The saturation field of a Heisenberg magnet on an infinite decorated chain of three sites per cell

Site i has spin sᵢ and spin vector Sᵢ (ħ = 1). H is the sum of h over all shifts of the site numbers by multiples of 3. When −BΣᵢ Sᵢᶻ is added, the fully polarized state is a ground state exactly when B ≥ B*. Enclose B* for
  (a) h = 2S₁·S₂ + 2S₁·S₃ + 2S₁·S₄ + S₃·S₄ + 2S₃·S₆, with all spins 1/2
  (b) h = S₁·S₂ + S₁·S₃ + S₁·S₄ + S₃·S₄ + S₃·S₆, with all spins 1/2
  (c) h = S₁·S₂ + 3S₁·S₃ + 3S₁·S₄ + 2S₃·S₄ + S₃·S₆, with spin 1/2 on site 1; 1 on sites 2 and 3

Bounds are rounded outwards (lower ones down, upper ones up). Percentages come from the rounded numbers as printed.

(a) Put nᵢ = sᵢ − Sᵢᶻ ≥ 0 and let J be the couplings. Counted from the polarized state, the energy is Σ Jnᵢnⱼ + Σ (B − Σⱼ Jsⱼ)nᵢ plus the transverse exchange. With |A|² = A†A, that exchange is the cross part of W/2, where
  W = (1/2)|S₁⁺ + 4S₂⁺|² + (1/14)|S₁⁺ + 2S₃⁺|² + (5/42)|S₁⁺ + 3S₃⁺|² + |S₁⁺ + S₄⁺|² + 2|S₃⁺ + S₆⁺|² + (1/6)|3S₁⁺ + 3S₃⁺ + 2S₄⁺|² + translates.
The rest of W is Σ κᵢSᵢ⁻Sᵢ⁺, and Sᵢ⁻Sᵢ⁺ = nᵢ(2sᵢ + 1 − nᵢ) ≤ 2sᵢnᵢ. Both W and Σ Jnᵢnⱼ are nonnegative and can be dropped. So no number of flips lowers the energy once B ≥ Σⱼ Jsⱼ + κᵢsᵢ at every site:
site | Σⱼ Jsⱼ | κᵢ | field
1 | 9/2 | 1/2 + 1/14 + 5/42 + 1 + 1 + 3/2 + 2/3 = 34/7 | 97/14
2 | 1 | 8 | 5
3 | 7/2 | 2/7 + 15/14 + 2 + 2 + 3/2 = 48/7 | 97/14
So B* ≤ 97/14.

One magnon, made by Σ uᵢSᵢ⁻, lowers the energy if B < Σ Jsᵢsⱼ(uᵢ − uⱼ)²/Σ sᵢuᵢ². With u = (5, −1, −2), changing sign from cell to cell,
  B* ≥ [(1/2)·6² + (1/2)·7² + (1/2)·10² + (1/4)·3² + (1/2)·4²]/[(1/2)·5² + (1/2)·1² + (1/2)·2²] = 6.85.

Hence 6.85 ≤ B* ≤ 6.9286, a gap of 1.1% of the lower bound.

(b) Now
  W = (1/4)|S₁⁺ + 4S₂⁺|² + |S₃⁺ + S₆⁺|² + |S₁⁺ + S₃⁺ + S₄⁺|² + translates.
It is enough that B reach these fields:
site | Σⱼ Jsⱼ | κᵢ | field
1 | 5/2 | 1/4 + 1 + 1 = 9/4 | 29/8
2 | 1/2 | 4 | 5/2
3 | 2 | 1 + 1 + 1 = 3 | 7/2
So B* ≤ 29/8.

With u = (5, −1, 0), changing sign from cell to cell,
  B* ≥ [(1/4)·6² + (1/2)·5² + (1/4)·10²]/[(1/2)·5² + (1/2)·1²] = 93/26 ≥ 3.5769.

Hence 3.5769 ≤ B* ≤ 3.625, a gap of 1.3% of the lower bound.

(c) Now
  W = (1/4)|S₁⁺ + 4S₂⁺|² + (1/4)|S₁⁺ + 4S₃⁺|² + (1/2)|S₁⁺ + S₄⁺|² + |S₃⁺ + S₆⁺|² + (3/2)|S₁⁺ + S₃⁺ + S₄⁺|² + (1/4)|2S₁⁺ + S₃⁺ + 2S₄⁺|² + translates.
It is enough that B reach these fields:
site | Σⱼ Jsⱼ | κᵢ | field
1 | 9 | 1/4 + 1/4 + 1/2 + 1/2 + 3/2 + 3/2 + 1 + 1 = 13/2 | 49/4
2 | 1/2 | 4 | 9/2
3 | 9/2 | 4 + 1 + 1 + 3/2 + 1/4 = 31/4 | 49/4
So B* ≤ 49/4.

With u = (8, 0, −1), changing sign from cell to cell,
  B* ≥ [(1/2)·8² + (3/2)·9² + (3/4)·16² + 7² + 2²]/[(1/2)·8² + 1²] = 797/66 ≥ 12.0757.

Hence 12.0757 ≤ B* ≤ 12.25, a gap of 1.4% of the lower bound.